Driven two-mode Jaynes–Cummings model with a Kerr term: fourth level of a sector

A doublet (σz = ±1, σ₊ = σ₋† = |↑⟩⟨↓|) couples to untruncated oscillators a and b. In units of a's quantum,
H = a†a + b†b + 0.25σz + 0.05a†²a² + 0.3(abσ₊ + a†b†σ₋) + 1.5(σ₊ + σ₋).
Enclose the fourth-lowest eigenvalue E among the states that H connects to |0,0,↓⟩ (no quanta in a, none in b).

Bounds are rounded outwards (lower ones down, upper ones up). Gaps come from the printed numbers.

abσ₊ annihilates |0,0,↓⟩, and σ₊ and a†b†σ₋ alternately generate |0,0,↓⟩, |0,0,↑⟩, |1,1,↓⟩, |1,1,↑⟩, |2,2,↓⟩, …. In this chain d(n) = ⟨n|H|n⟩ and β(n) = ⟨n−1|H|n⟩², counting sites from 0.
|j,j,↓⟩: d(2j) = j + j − 0.25 + 0.05j(j−1) = 0.05j² + 1.95j − 0.25, β(2j) = 0.09j².
|j,j,↑⟩: d(2j+1) = j + j + 0.25 + 0.05j(j−1) = 0.05j² + 1.95j + 0.25, β(2j+1) = 2.25.
Thus d = −0.25, 0.25, 1.75, 2.25, 3.85, 4.35, 6.05, 6.55, … and β = 0, 2.25, 0.09, 2.25, 0.36, 2.25, 0.81, 2.25, ….

For any weight q > 0, a link can lower the energy by at most qψ(n)² + (β/q)ψ(n−1)², by a completed square. So H ≥ diag R, with R(n) = d(n) − q(n) − β(n+1)/q(n+1) and q(0) = 0. For the tail, q(2j) = 0.6j and q(2j+1) = 1.25 give
R(2j) = 0.05j² + 1.95j − 0.25 − 0.6j − 1.8 = 0.05j² + 1.35j − 2.05,
R(2j+1) = 0.05j² + 1.95j + 0.25 − 1.25 − 0.15(j+1) = 0.05j² + 1.8j − 1.15.
Beyond site 9, R(n) ≥ R(10) = 5.95 ≥ x = 2.408, so there the pivots of H − x, eliminated inwards by p(n) = d(n) − x − β(n+1)/p(n+1), are at least q(n). From q(10) = 3, rounding down:
p(9): 6.442 − 2.25/3 → 5.692
p(8): 5.942 − 2.25/5.692 → 5.546
p(7): 4.142 − 1.44/5.546 → 3.882
p(6): 3.642 − 2.25/3.882 → 3.062
p(5): 1.942 − 0.81/3.062 → 1.677
p(4): 1.442 − 2.25/1.677 → 0.1
p(3): −0.158 − 0.36/0.1 → −3.758
p(2): −0.658 + 2.25/3.758 → −0.06
p(1): −2.158 + 0.09/0.06 → −0.658
p(0): −2.658 + 2.25/0.658 → 0.761
With three negative pivots, Sylvester's law of inertia allows at most three levels below x, so E ≥ 2.408.

Cutting the chain after site 9 can only raise each level (Ritz). At x = 2.41, rounding up:
p(9): 6.44 → 6.44
p(8): 5.94 − 2.25/6.44 → 5.591
p(7): 4.14 − 1.44/5.591 → 3.883
p(6): 3.64 − 2.25/3.883 → 3.061
p(5): 1.94 − 0.81/3.061 → 1.676
p(4): 1.44 − 2.25/1.676 → 0.098
p(3): −0.16 − 0.36/0.098 → −3.833
p(2): −0.66 + 2.25/3.833 → −0.072
p(1): −2.16 + 0.09/0.072 → −0.91
p(0): −2.66 + 2.25/0.91 → −0.187
Four are negative, so E < 2.41.

Likewise, with more digits and enough sites to converge, for levels 1 to 5:
level | uncoupled | lower | upper
1 | −0.25 | −1.5349 | −1.5348
2 | 0.25 | 0.4095 | 0.4096
3 | 1.75 | 1.5322 | 1.5323
4 | 2.25 | 2.4091 | 2.4092
5 | 3.85 | 3.5628 | 3.5629
Levels 3 and 4 stay at least 0.876 apart.

Levels 3 to 5 have the mean spacing D ≈ 1.02. Each row is a separate certificate, whose pivots keep more digits than the worked ones.
last site kept | lower (pivots) | upper (chain cut there) | gap/D | time
3 | 0.85 (tail) | 3.54 | 2.6 | 3 ms
4 | 2.02 | 3.24 | 1.2 | 3 ms
6 | 2.343 | 2.426 | 0.081 | 4 ms
7 | 2.4072 | 2.4104 | 0.0031 | 3 ms
9 | 2.409123 | 2.409135 | 1.2e-5 | 4 ms
11 | 2.409130628 | 2.409130642 | 1.4e-8 | 5 ms
(tail): set by the least R further out.

The uncertified eigenvector's largest weights are 47.8% on |2,2,↓⟩, 38.2% on |2,2,↑⟩ and 8.3% on |1,1,↓⟩, with ⟨a†a⟩ ≈ 1.93, ⟨b†b⟩ ≈ 1.93 and ⟨σz⟩ ≈ −0.191.